Testing 14 moments of five fermion modes

The c are fermion operators, and n = c†c. Does any state have these means?
  (a) ⟨n₁⟩ = 0.6, ⟨n₃⟩ = 0.58, ⟨n₄⟩ = 0.72, ⟨n₅⟩ = 0.42, ⟨n₁n₂⟩ = 0.4, ⟨n₂n₅⟩ = 0.28, ⟨n₃n₅⟩ = 0.2, ⟨n₄n₅⟩ = 0.06, ⟨c†₁c₅⟩ = 0.12, ⟨c†₃c₄⟩ = 0.34, ⟨n₂c†₁c₅⟩ = −0.04, ⟨n₅c†₃c₄⟩ = 0.24, ⟨c†₁c†₅c₃c₂⟩ = 0.16, ⟨c†₁c†₅c₄c₂⟩ = 0.3
  (b) ⟨n₁⟩ = 0.6, ⟨n₃⟩ = 0.5, ⟨n₄⟩ = 0.45, ⟨n₅⟩ = 0.9, ⟨n₁n₂⟩ = 0.2, ⟨n₂n₅⟩ = 0.1, ⟨n₃n₅⟩ = 0.2, ⟨n₄n₅⟩ = 0.05, ⟨c†₁c₅⟩ = 0.5, ⟨c†₃c₄⟩ = 0.2, ⟨n₂c†₁c₅⟩ = 0.1, ⟨n₅c†₃c₄⟩ = 0, ⟨c†₁c†₅c₃c₂⟩ = 0.25, ⟨c†₁c†₅c₄c₂⟩ = 0
  (c) ⟨n₁⟩ = 0.35, ⟨n₃⟩ = 0.75, ⟨n₄⟩ = 0.95, ⟨n₅⟩ = 0.25, ⟨n₁n₂⟩ = 0.25, ⟨n₂n₅⟩ = 0, ⟨n₃n₅⟩ = 0.2, ⟨n₄n₅⟩ = 0.25, ⟨c†₁c₅⟩ = 0.1, ⟨c†₃c₄⟩ = −0.1, ⟨n₂c†₁c₅⟩ = 0, ⟨n₅c†₃c₄⟩ = 0, ⟨c†₁c†₅c₃c₂⟩ = −0.15, ⟨c†₁c†₅c₄c₂⟩ = 0
  (d) ⟨n₁⟩ = 0.1, ⟨n₃⟩ = 0.95, ⟨n₄⟩ = 0.65, ⟨n₅⟩ = 0.25, ⟨n₁n₂⟩ = 0.05, ⟨n₂n₅⟩ = 0.05, ⟨n₃n₅⟩ = 0.15, ⟨n₄n₅⟩ = 0.1, ⟨c†₁c₅⟩ = 0.4, ⟨c†₃c₄⟩ = 0.45, ⟨n₂c†₁c₅⟩ = 0.35, ⟨n₅c†₃c₄⟩ = −0.2, ⟨c†₁c†₅c₃c₂⟩ = 0, ⟨c†₁c†₅c₄c₂⟩ = 0.05

(a) For A = x₁·c†₂c₁ + x₂·c†₂c₅ + x₃·c†₅c₃ + x₄·c†₅c₄ with real x, every state has ⟨A†A⟩ = xᵀMx ≥ 0 (the G condition). Here Mᵢⱼ is the real part of ⟨Oᵢ†Oⱼ⟩, for the operators O in A. The given means are real, so the adjoint of each operator has the same mean:
  M₁₁ = ⟨n₁⟩ − ⟨n₁n₂⟩; M₁₂ = ⟨c†₁c₅⟩ − ⟨n₂c†₁c₅⟩; M₁₃ = ⟨c†₁c†₅c₃c₂⟩; M₁₄ = ⟨c†₁c†₅c₄c₂⟩
  M₂₂ = ⟨n₅⟩ − ⟨n₂n₅⟩; M₂₃ = 0; M₂₄ = 0
  M₃₃ = ⟨n₃⟩ − ⟨n₃n₅⟩; M₃₄ = ⟨c†₃c₄⟩ − ⟨n₅c†₃c₄⟩
  M₄₄ = ⟨n₄⟩ − ⟨n₄n₅⟩
With the given numbers, M = [[0.2, 0.16, 0.16, 0.3], [0.16, 0.14, 0, 0], [0.16, 0, 0.38, 0.1], [0.3, 0, 0.1, 0.66]]. No principal 2 × 2 minor is negative. Completing squares,
  50xᵀMx = (1/7)(8x₁ + 7x₂)² + (1/42)(6x₁ + 56x₃ + 105x₄)² − (27/34)(10x₃ + 17x₄)² + (1211/51)x₃².

The squared forms are independent, so a negative coefficient makes xᵀMx negative for some x, and no state has these means. For example, A = 2c†₂c₁ − c†₂c₅ − c†₅c₄ demands 4⟨n₁⟩ + ⟨n₄⟩ + ⟨n₅⟩ − 4⟨c†₁c₅⟩ − 4⟨n₁n₂⟩ − ⟨n₂n₅⟩ − ⟨n₄n₅⟩ + 4⟨n₂c†₁c₅⟩ − 4⟨c†₁c†₅c₄c₂⟩ ≥ 0, but 4·0.6 + 0.72 + 0.42 − 4·0.12 − 4·0.4 − 0.28 − 0.06 + 4·(−0.04) − 4·0.3 = −0.24.

(b) With the given numbers, M = [[0.4, 0.4, 0.25, 0], [0.4, 0.8, 0, 0], [0.25, 0, 0.3, 0.2], [0, 0, 0.2, 0.4]]. Completing squares,
  20xᵀMx = 4(x₁ + 2x₂)² + 2(x₃ + 2x₄)² + (1/4)(4x₁ + 5x₃)² − (9/4)x₃².

No state has these means: A = 2c†₂c₁ − c†₂c₅ − 2c†₅c₃ + c†₅c₄ demands 4⟨n₁⟩ + 4⟨n₃⟩ + ⟨n₄⟩ + ⟨n₅⟩ − 4⟨c†₁c₅⟩ − 4⟨c†₃c₄⟩ − 4⟨n₁n₂⟩ − ⟨n₂n₅⟩ − 4⟨n₃n₅⟩ − ⟨n₄n₅⟩ + 4⟨n₂c†₁c₅⟩ + 4⟨n₅c†₃c₄⟩ − 8⟨c†₁c†₅c₃c₂⟩ + 4⟨c†₁c†₅c₄c₂⟩ ≥ 0, but 4·0.6 + 4·0.5 + 0.45 + 0.9 − 4·0.5 − 4·0.2 − 4·0.2 − 0.1 − 4·0.2 − 0.05 + 4·0.1 − 8·0.25 = −0.4.

(c) With the given numbers, M = [[0.1, 0.1, −0.15, 0], [0.1, 0.25, 0, 0], [−0.15, 0, 0.55, −0.1], [0, 0, −0.1, 0.7]]. Completing squares,
  20xᵀMx = (1/5)(2x₁ + 5x₂)² + (3/10)(2x₁ − 5x₃)² + (1/14)(7x₃ − 4x₄)² + (90/7)x₄².

No square has a negative coefficient, which proves nothing by itself. But the means are those of |11100⟩ − 2|11010⟩ + |10110⟩ + |10011⟩ + 3|01110⟩ + 2|00111⟩ (created in the order of the modes), of squared norm 20.

(d) With the given numbers, M = [[0.05, 0.05, 0, 0.05], [0.05, 0.2, 0, 0], [0, 0, 0.8, 0.65], [0.05, 0, 0.65, 0.55]]. Completing squares,
  20xᵀMx = (1/4)(x₁ + 4x₂)² + (1/12)(3x₁ + 4x₄)² + (1/16)(16x₃ + 13x₄)² − (43/48)x₄².

No state has these means: A = 3c†₂c₁ − c†₂c₅ + 2c†₅c₃ − 3c†₅c₄ demands 9⟨n₁⟩ + 4⟨n₃⟩ + 9⟨n₄⟩ + ⟨n₅⟩ − 6⟨c†₁c₅⟩ − 12⟨c†₃c₄⟩ − 9⟨n₁n₂⟩ − ⟨n₂n₅⟩ − 4⟨n₃n₅⟩ − 9⟨n₄n₅⟩ + 6⟨n₂c†₁c₅⟩ + 12⟨n₅c†₃c₄⟩ + 12⟨c†₁c†₅c₃c₂⟩ − 18⟨c†₁c†₅c₄c₂⟩ ≥ 0, but 9·0.1 + 4·0.95 + 9·0.65 + 0.25 − 6·0.4 − 12·0.45 − 9·0.05 − 0.05 − 4·0.15 − 9·0.1 + 6·0.35 + 12·(−0.2) − 18·0.05 = −0.2.